He⁺ in a spherical cavity with a screening cloud: local-energy bounds

In atomic units, H = −½∇² − 2/r + 6 − 32r² acts in the 3D continuum region r < 0.25, with ψ = 0 at r = 0.25. The terms after the first two are the potential of a uniform cloud of charge −1 that fills the ball. Bound E, the second level with ℓ = 0, from both sides. Levels are counted within that sector.

Bounds, including intermediate ones, are rounded outwards (lower ones down, upper ones up). Gaps and shortfalls come from the printed numbers.

The terms 6 − 32r² are at least 4. Removing the wall at r = 0.25 lowers every level, to the Coulomb level n = 2, so E ≥ −2²/(2·2²) + 4 = 3.500. A share 0.08 of the kinetic energy holds −2/r above its level n = 1, −2/0.08. The other 0.92 sees the empty cavity, whose second level exceeds 315.8, so E ≥ 0.92·315.8 − 2/0.08 + 4 ≥ 269.5. The tangent 2/r ≤ (3/32)/r² + 32/3 turns the empty cavity's Bessel order 1/2 into 1/4. That function's second positive zero exceeds 5.906, so E ≥ 5.906²/0.125 − 32/3 + 4 ≥ 272.3.

Put r = 0.25x and write the radial function as f(x). On 0 < x < 1,
  Hf = [−8x f″ − 16f′ − (8 − 6x + 2x³)f]/x.
The boundary condition is f(1) = 0. Any such f with one simple node and a bounded local energy e = Hf/f is the second eigenfunction of H − e, with eigenvalue 0, so E lies between the extremes of e. The node is put at x = 1/2. For e to stay finite, f needs f′(0) = −½f(0) (the cusp), f″(1) = −2f′(1) and f″(1/2) = −4f′(1/2).

The simplest choice is f = 18 − 9x − 141x² + 212x³ − 72x⁴ − 8x⁵ = (1 − x)(1 − 2x)(18 + 45x − 42x² − 4x³). Then e = (6948 + 1566x − 256x² − 114x³ + 84x⁴ + 8x⁵)/(18 + 45x − 42x² − 4x³), which is least near x = 0.45 and greatest at x = 1, so 258 ≤ E ≤ 8236/17.

Degree 6 allows:
  f = (1 − x)(1 − 2x)(18 + 45x + 11x² − 110x³ + 53x⁴) = 18 − 9x − 88x² − 53x³ + 405x⁴ − 379x⁵ + 106x⁶,
  f′ = −9 − 176x − 159x² + 1620x³ − 1895x⁴ + 636x⁵,
  f″ = −176 − 318x + 4860x² − 7580x³ + 3180x⁴,
  x·Hf = 4404x + 5738x² − 64940x³ + 87420x⁴ − 29978x⁵ − 3016x⁶ − 174x⁷ + 758x⁸ − 212x⁹,
  e = (4404 + 18950x − 16898x² − 1174x³ + 296x⁴ + 220x⁵ − 106x⁶)/(18 + 45x + 11x² − 110x³ + 53x⁴).
Expand both polynomials in x^j(1 − x)^(6 − j):
j | numerator | denominator | ratio
0 | 4404 | 18 | 244.7
1 | 45374 | 153 | 296.6
2 | 143912 | 506 | 284.4
3 | 208814 | 744 | 280.7
4 | 150946 | 509 | 296.6
5 | 50872 | 153 | 332.5
6 | 5692 | 17 | 334.8
The denominators are positive, so f has no other zero and e is a weighted mean of the ratios. Rows 0 and 6, rounded outwards, prove 244.6 ≤ E ≤ 334.9.

The next level in the sector is Δ ≈ 392 higher. Polynomials that share a numerical solution's node, near x = 0.4888, are fitted to flatten e about its energy. Checked exactly, they give:
degree | lower | upper | gap/Δ | seconds
7 | 289 | 301 | 0.031 | 0.01
9 | 295.79 | 296.25 | 0.0012 | 0.02
11 | 296.0384 | 296.0471 | 2.2e-5 | 0.03
13 | 296.04301 | 296.04314 | 3.3e-7 | 0.05

At E ≈ 296.0 the eigenfunction's series begins 1 − 0.5x − 5.96x² + 2.01x³ + 10.7x⁴ − 2.78x⁵, and f/18 begins 1 − 0.5x − 4.89x² − 2.94x³ + 22.5x⁴ − 21.1x⁵. The printed f of degree 6 has ⟨r⟩ ≈ 0.1244, against 0.1253 for the eigenfunction (both uncertified). Its bounds are 0.23 Δ apart, while its mean energy is only 9.8e-5 Δ below E (from unrounded values). With the node held at 1/2, the fit of degree 13 gives only 277 ≤ E ≤ 315, a gap of 0.097 Δ. The comparison bounds fall short of the best upper bound by 0.75 Δ (free atom), 0.068 Δ (shared kinetic energy) and 0.061 Δ (inverse-square tangent).

Local-energy bounds on the same level with ∂ψ/∂r = −σψ at r = 0.25:
σ | lower | upper
0 | 143.71 | 143.72
4 | 160.16 | 160.17
40 | 243.57 | 243.58
∞ (ψ = 0) | 296.04 | 296.05